Mean-field theory and entanglement in the XXZ model on an open chain of three sites

Each site has a spin ½ with Pauli matrices X, Y, Z, and a string is a product of these. Is the lowest energy of a product of single-site states also a lower bound on the lowest eigenvalue E₀?
  (a) H = −X₁X₂ − Y₁Y₂ − X₂X₃ − Y₂Y₃ + 3Z₁Z₂ + 3Z₂Z₃
  (b) H = −3X₁X₂ − 3Y₁Y₂ − 3X₂X₃ − 3Y₂Y₃ + Z₁Z₂ + Z₂Z₃
  (c) H = −X₁X₂ − Y₁Y₂ + 2X₂X₃ + 2Y₂Y₃ + 3Z₁Z₂ − Z₂Z₃

Bounds are rounded outwards (lower ones down, upper ones up). Percentages come from the rounded numbers as printed.

(a) Such a product, with Bloch vectors (xᵢ, yᵢ, zᵢ), has the energy E = −x₁x₂ − y₁y₂ − x₂x₃ − y₂y₃ + 3z₁z₂ + 3z₂z₃. Each vector has length at most 1, so with one Lagrange multiplier for each site,
  L = 3(x₁² + y₁² + z₁²) + 6(x₂² + y₂² + z₂²) + 3(x₃² + y₃² + z₃²) ≤ 12,
and completing the squares gives
  2E + L = 3(z₁ + z₂)² + 3(z₂ + z₃)² + (1/3)(3x₁ − x₂)² + (1/3)(−x₂ + 3x₃)² + (16/3)x₂² + (1/3)(3y₁ − y₂)² + (1/3)(−y₂ + 3y₃)² + (16/3)y₂².
So every product of single-site states, and every mixture of them, has E ≥ −6.

Now allow entanglement, and take the state (unnormalized, with Z = 1 on ↑):
  2|↑↑↓⟩ + 7|↑↓↑⟩ − |↑↓↓⟩ + 2|↓↑↑⟩ − 4|↓↑↓⟩ − |↓↓↑⟩ on sites 1, 2 and 3, with ⟨X₁X₂⟩ = ⟨Y₁Y₂⟩ = ⟨X₂X₃⟩ = ⟨Y₂Y₃⟩ = 12/25, ⟨Z₁Z₂⟩ = ⟨Z₂Z₃⟩ = −13/15
This gives ⟨H⟩ = −12/25 − 12/25 − 12/25 − 12/25 + 3·(−13/15) + 3·(−13/15) = −7.12. That is 19% deeper than the bound on products. So mean-field theory gives no lower bound, and every ground state is entangled.

On any set of mutually anticommuting strings P, Σ⟨P⟩² ≤ 1, because the operator Σ⟨P⟩P has the mean Σ⟨P⟩² and squares to that same number. These inequalities can be added with weights. The weighted sets
  1 × {X₂X₃, Z₁Z₂}
  1 × {X₁X₂, Z₂Z₃}
  1 × {Y₁Y₂, Z₂Z₃}
  1 × {Y₂Y₃, Z₁Z₂}
add up to ⟨X₁X₂⟩² + ⟨Y₁Y₂⟩² + ⟨X₂X₃⟩² + ⟨Y₂Y₃⟩² + 2⟨Z₁Z₂⟩² + 2⟨Z₂Z₃⟩² ≤ 4. By Cauchy–Schwarz, with each squared coupling divided by its coefficient in that sum,
  ⟨H⟩² ≤ 4·(1 + 1 + 1 + 1 + 9/2 + 9/2) = 52,
so all states have ⟨H⟩ ≥ −2√13 ≥ −7.2112.

Hence −7.2112 ≤ E₀ ≤ −7.12, a gap of 1.3% of the trial energy's depth below the spectrum's mean (at 0). Numerically (uncertified) E₀ ≈ −7.1231, so the lower bound has 97% of the slack.

(b) Here E = −3x₁x₂ − 3y₁y₂ − 3x₂x₃ − 3y₂y₃ + z₁z₂ + z₂z₃. With
  L = 3(x₁² + y₁² + z₁²) + 6(x₂² + y₂² + z₂²) + 3(x₃² + y₃² + z₃²) ≤ 12,
we have
  2E + L = 3(x₁ − x₂)² + 3(x₂ − x₃)² + 3(y₁ − y₂)² + 3(y₂ − y₃)² + (1/3)(3z₁ + z₂)² + (1/3)(z₂ + 3z₃)² + (16/3)z₂².
So every product of single-site states has E ≥ −6.

Now allow entanglement, and take the state:
  3|↑↑↓⟩ + 5|↑↓↑⟩ − 2|↑↓↓⟩ + 3|↓↑↑⟩ − 3|↓↑↓⟩ − 2|↓↓↑⟩ on sites 1, 2 and 3, with ⟨X₁X₂⟩ = ⟨Y₁Y₂⟩ = ⟨X₂X₃⟩ = ⟨Y₂Y₃⟩ = 7/10, ⟨Z₁Z₂⟩ = ⟨Z₂Z₃⟩ = −17/30
This gives ⟨H⟩ = −3·(7/10) − 3·(7/10) − 3·(7/10) − 3·(7/10) − 17/30 − 17/30 = −143/15 ≤ −9.5333. That is 59% deeper than the bound on products, so the ground state is entangled.

The weighted sets
  3 × {Y₁Y₂, X₂X₃}
  1 × {X₁X₂, Z₂Z₃}
  2 × {X₁X₂, Y₂Y₃}
  1 × {Y₂Y₃, Z₁Z₂}
add up to 3⟨X₁X₂⟩² + 3⟨Y₁Y₂⟩² + 3⟨X₂X₃⟩² + 3⟨Y₂Y₃⟩² + ⟨Z₁Z₂⟩² + ⟨Z₂Z₃⟩² ≤ 7. By Cauchy–Schwarz,
  ⟨H⟩² ≤ 7·(9/3 + 9/3 + 9/3 + 9/3 + 1 + 1) = 98,
so all states have ⟨H⟩ ≥ −7√2 ≥ −9.8995.

Hence −9.8995 ≤ E₀ ≤ −9.5333, a gap of 3.8% of the trial energy's depth below the spectrum's mean (at 0). Numerically E₀ ≈ −9.5440, so the lower bound has 97% of the slack.

(c) Here E = −x₁x₂ − y₁y₂ + 2x₂x₃ + 2y₂y₃ + 3z₁z₂ − z₂z₃. With
  L = 3(x₁² + y₁² + z₁²) + 5(x₂² + y₂² + z₂²) + 2(x₃² + y₃² + z₃²) ≤ 10,
we have
  2E + L = 2(x₂ + x₃)² + 2(y₂ + y₃)² + 3(z₁ + z₂)² + (1/2)(2z₂ − z₃)² + (3/2)z₃² + (1/3)(3x₁ − x₂)² + (8/3)x₂² + (1/3)(3y₁ − y₂)² + (8/3)y₂².
So every product of single-site states has E ≥ −5.

Now allow entanglement, and take the state:
  2|↑↑↓⟩ − 5|↑↓↑⟩ + 3|↑↓↓⟩ − 6|↓↑↑⟩ + 3|↓↑↓⟩ − |↓↓↑⟩ on sites 1, 2 and 3, with ⟨X₁X₂⟩ = ⟨Y₁Y₂⟩ = 13/14, ⟨Z₁Z₂⟩ = −37/42, ⟨X₂X₃⟩ = ⟨Y₂Y₃⟩ = −13/42, ⟨Z₂Z₃⟩ = 1/14
This gives ⟨H⟩ = −13/14 − 13/14 + 2·(−13/42) + 2·(−13/42) + 3·(−37/42) − 1/14 = −122/21 ≤ −5.8095. That is 16% deeper than the bound on products, so the ground state is entangled.

The weighted sets
  1 × {Y₁Y₂, X₂X₃}
  1 × {X₂X₃, Z₁Z₂}
  1 × {X₁X₂, Z₂Z₃}
  2 × {Y₂Y₃, Z₁Z₂}
add up to ⟨X₁X₂⟩² + ⟨Y₁Y₂⟩² + 2⟨X₂X₃⟩² + 2⟨Y₂Y₃⟩² + 3⟨Z₁Z₂⟩² + ⟨Z₂Z₃⟩² ≤ 5. By Cauchy–Schwarz,
  ⟨H⟩² ≤ 5·(1 + 1 + 4/2 + 4/2 + 9/3 + 1) = 50,
so all states have ⟨H⟩ ≥ −5√2 ≥ −7.0711.

Hence −7.0711 ≤ E₀ ≤ −5.8095, a gap of 22% of the trial energy's depth below the spectrum's mean (at 0). Numerically E₀ ≈ −5.8230, so the lower bound has 99% of the slack.